Ground state of a quantum graph with one independent loop and eight Dirichlet ends

The wires are AB, AC, BD, BE, DF, EG, EI, FH, GI, GJ, HK, JL, JM, KN, AO, CO, CO, DO, FO, HO, IO, KO of length 1. On each, the Hamiltonian is −d²/dx². At an end marked O, ψ = 0. At the vertices A to N, ψ is continuous and its outgoing slopes add up to zero. Bound the lowest level λ₁.

Bounds are rounded outwards (lower ones down, upper ones up), and the tabulated energies are rounded up. Gaps come from the printed bounds.

The total length is 22, and cutting GJ, JL, JM or KN would isolate a part from O, so rearrangement onto an interval with one free end gives λ₁ ≥ π²/1936 ≥ 0.00509.

The torsion function w solves −w″ = 1. Its vertex values, named after the vertices, obey Σ(own − neighbour's)/ℓ = Σℓ/2, summed over a vertex's wires, of lengths ℓ:

6A − 2B − 2C = 3
−2A + 6B − 2D − 2E = 3
−2A + 6C = 3
−2B + 6D − 2F = 3
−2B + 6E − 2G − 2I = 3
−2D + 6F − 2H = 3
−2E + 6G − 2I − 2J = 3
−2F + 6H − 2K = 3
−2E − 2G + 6I = 3
−2G + 6J − 2L − 2M = 3
−2H + 6K − 2N = 3
−2J + 2L = 1
−2J + 2M = 1
−2K + 2N = 1

So (A, B, C, D, E, F, G, H, I, J, K, L, M, N) = (405, 728, 223, 444, 1071, 340, 1332, 312, 889, 1772, 332, 1860, 1860, 420)/176.

wire | ℓ | w, with x from the first end | maximum | ∫w | ∫w²
AB | 1 | 405/176 + 411x/176 − x²/2 | 91/22 at B | 3.302 | 11.2
AC | 1 | 405/176 − 47x/88 − x²/2 | 2.301 at A | 1.867 | 3.6
BD | 1 | 91/22 − 49x/44 − x²/2 | 91/22 at B | 3.413 | 11.9
BE | 1 | 91/22 + 431x/176 − x²/2 | 6.085 at E | 5.194 | 27.3
DF | 1 | 111/44 − x/11 − x²/2 | 111/44 at D | 2.311 | 5.4
EG | 1 | 1071/176 + 349x/176 − x²/2 | 333/44 at G | 6.910 | 47.9
EI | 1 | 1071/176 − 47x/88 − x²/2 | 6.085 at E | 5.652 | 32.0
FH | 1 | 85/44 + 15x/44 − x²/2 | 1.990 at x = 15/44 | 1.936 | 3.8
GI | 1 | 333/44 − 355x/176 − x²/2 | 333/44 at G | 6.393 | 41.4
GJ | 1 | 333/44 + 3x − x²/2 | 443/44 at J | 8.902 | 79.8
HK | 1 | 39/22 + 27x/44 − x²/2 | 1.961 at x = 27/44 | 1.913 | 3.7
JL | 1 | 443/44 + x − x²/2 | 465/44 at L | 10.402 | 108.2
JM | 1 | 443/44 + x − x²/2 | 465/44 at M | 10.402 | 108.2
KN | 1 | 83/44 + x − x²/2 | 105/44 at N | 2.220 | 4.9
AO | 1 | 405/176 − 317x/176 − x²/2 | 2.301 at A | 1.234 | 2.0
CO | 1 | 223/176 − 135x/176 − x²/2 | 1.267 at C | 0.717 | 0.6
CO | 1 | 223/176 − 135x/176 − x²/2 | 1.267 at C | 0.717 | 0.6
DO | 1 | 111/44 − 89x/44 − x²/2 | 111/44 at D | 1.345 | 2.3
FO | 1 | 85/44 − 63x/44 − x²/2 | 85/44 at F | 1.049 | 1.4
HO | 1 | 39/22 − 14x/11 − x²/2 | 39/22 at H | 32/33 | 1.2
IO | 1 | 889/176 − 801x/176 − x²/2 | 5.051 at I | 2.609 | 8.9
KO | 1 | 83/44 − 61x/44 − x²/2 | 83/44 at K | 1.027 | 1.4

For a positive function, the least value of −w″/w is a lower bound (Barta), so λ₁ ≥ 1/max w ≥ 0.09462. As a trial state, w gives λ₁ ≤ ∫w/∫w² ≈ 80.48/507.7, at most 0.1586.

Grounding one more vertex (ψ = 0 there) gives a lowest level of at most λ₂. The new torsion function peaks at 9.991 for A, 17/2 for B, 10.44 for C, 159/16 for D, 57/10 for E, 83/8 for F, 3 for G, 21/2 for H, 6.198 for I, 2.906 for J, 10.54 for K, 3.859 for L, 3.859 for M and 10.55 for N. With J grounded it has A = 139/79, B = 638/237, C = 515/474, D = 467/237, E = 1349/474, F = 815/474, G = 515/237, H = 400/237, I = 515/237, K = 437/237, L = 1/2, M = 1/2, N = 1111/474 and peaks on BE, so Barta gives λ₂ ≥ 0.344.

The energy of w is 80.48/507.7 ≈ 0.1585, and its variance is 22/507.7 − 0.1585² ≈ 0.0182. Temple's bound is 0.1585 − 0.0182/(0.344 − 0.1585), so λ₁ ≥ 0.0603, no better than Barta's 0.09462. Each further step solves −v″ = w and replaces w by v. The table gives its energy and variance, and Temple's bound both with λ₂ ≥ 0.344 and with λ₂ ≥ 0.563, which an exact count of levels proves.

step | upper | variance | lower, with 0.344 | with 0.563 | smaller gap/upper | time so far
1 | 0.15852 | 0.0182 | 0.0603 | 0.1135 | 28% | <1 ms
2 | 0.1328 | 0.000628 | 0.1298 | 0.1313 | 1.1% | 3 ms
3 | 0.13146732 | 3.252×10⁻⁵ | 0.131314 | 0.131391 | 0.058% | 6 ms
4 | 0.13139704 | 1.74×10⁻⁶ | 0.1313888 | 0.1313930 | 0.0031% | 10 ms